Zero-point isotope shift between ¹¹²Cd¹²⁷I and ¹¹⁴Cd¹²⁷I

The ²Σ⁺ state of ¹¹²Cd¹²⁷I, not rotating and with electron spin ignored, is modelled in cm⁻¹ on the whole line by

H = −0.5556257 d²/dx² + V, V = 13280y² + 700y³ − 500y⁴ − 700y⁵, y = 1 − e⁻ˣ < 1.

Here x = 1.4(r − 2.707) for a bond length r in Å, and the reduced mass 59.46621 u gives the kinetic coefficient K = 0.5556257. V was fitted to CCSD(T)/def2-TZVPP energies from 2.53 to 3.08 Å (rms error 0.6 cm⁻¹ about its unrounded minimum) and made to keep a single well outside that range; the rounded numbers define H.

For ¹¹⁴Cd¹²⁷I (reduced mass 60.02648 u) V is the same and K = 0.5504396. With E(K) the lowest eigenvalue, bound Δ = E(0.5556257) − E(0.5504396), and the rms spread of r in ¹¹²Cd¹²⁷I. All claims are about this model, not about experiment.

Bounds, including derived ones and any figure marked "at least", are rounded outwards (lower ones down, upper ones up). Percentages of Δ come from the printed bounds, and ⟨V⟩ is the printed upper bound less the kinetic energy.

Sturm's theorem gives V ≥ 12761(y + 0.0003)² − 0.03, a Morse curve, so at each K used below

E(K) ≥ 1.0003√(12761K) − K/4 − 0.03.

This is 84.06 for ¹¹²Cd¹²⁷I and 83.66 for ¹¹⁴Cd¹²⁷I. The state exp(−px − be⁻ˣ) has kinetic energy Kp/2. For ¹¹²Cd¹²⁷I, p = 154.04 and b = 154.5 give 42.794291 and ⟨V⟩ ≈ 42.957151, so E ≤ 85.751442, with energy variance 0.09765. For ¹¹⁴Cd¹²⁷I, p = 154.84 and b = 155.3 give 42.615034 and ⟨V⟩ ≈ 42.735967, so E ≤ 85.351001, with energy variance 0.09924. From V ≥ 12700y², the next levels are at least 250.7 and 249.5. Temple's inequality subtracts 0.09765/164.95 and 0.09924/164.15, leaving the lower bounds 85.750849 and 85.350396.

Subtracting gives −1.3 ≤ Δ ≤ 2.1 with the Morse bound, which does not even fix the sign. But H is linear in K, so E(K) is concave, and the slope Δ/0.0051861 lies between those of chords reaching a distance h further out on either side, to fictitious masses. Errors in E are then multiplied by 0.0051861/h, while curvature costs more as h grows. With h = 0.3, the Morse formula gives E(0.8556257) ≥ 104.27 and E(0.2504396) ≥ 56.45, so

(104.27 − 85.751442)/0.3 ≤ Δ/0.0051861 ≤ (85.351001 − 56.45)/0.3, or 0.32 ≤ Δ ≤ 0.50.

The table repeats this with three grades of bound on E, each also calculated at the fictitious masses. The last multiplies the trial state by a sextic in y (6 ms per mass), which gives [85.7512541, 85.7512542] and [85.3508123, 85.3508124] for the two real ones.

Δ from | Morse | Temple | Temple, 7 functions
subtraction | [−1.3, 2.1] | [0.3998, 0.4011] | [0.4004417, 0.4004419]
h = 0.3 | [0.32, 0.50] | [0.35, 0.48] | [0.35, 0.48]
h = 0.08 | [0.26, 0.52] | [0.385, 0.418] | [0.386, 0.418]
h = 0.02 | [−0.06, 0.84] | [0.3958, 0.4053] | [0.3959, 0.4052]
h = 0.006 | [−1.1, 1.9] | [0.3979, 0.4031] | [0.3984, 0.4025]
h = 0.001 | [−9, 10] | [0.3962, 0.4047] | [0.3993, 0.4016]

With the Morse bound, chords at h = 0.3 narrow the width from 849% of Δ to 45%. With Temple's, subtraction (0.32% of Δ) beats the best chords (1.3%, at h = 0.006). With 7 functions, subtraction (5.0×10⁻⁵% of Δ) beats the best chords (0.57%, at h = 0.001). The table's best ends give 0.4004417 ≤ Δ ≤ 0.4004419 cm⁻¹. The harmonic rule √13280·(√0.5556257 − √0.5504396) = 0.4018239 is too high by at least 0.0013; less the Morse term 0.0051861/4 it is 0.4005274, too high by at least 8.5×10⁻⁵.

The slope dE/dK is ⟨−d²/dx²⟩. Chords to K = 0.5556257 ± 0.0006, with 11 functions, put it between 77.012 and 77.055, so Heisenberg's inequality gives Var x ≥ 1/(4·77.055). In the other direction, the sum rule Σₙ(Eₙ − E₀)|x₀ₙ|² = 0.5556257 gives Var x ≤ 0.5556257/(E₁ − E₀). From V ≥ 12760(y + 0.0006)² − 1, E₂ ≥ 416, and Lehmann's method with 10 functions proves E₁ − E₀ ≥ 170.706. Dividing by the scale 1.4 Å⁻¹, the rms spread of r in ¹¹²Cd¹²⁷I lies in [4.0685, 4.0752] pm. A grid solution has 4.0721 pm, with 0.29% of the sum rule beyond n = 1 (both uncertified). The harmonic value 4.06212 pm is too low by at least 0.0063 pm.

Gaps and ratios use the printed bounds unless stated. Intermediate decimals and uncertified values are each rounded from full precision, but the Morse term is subtracted from the harmonic rule as printed.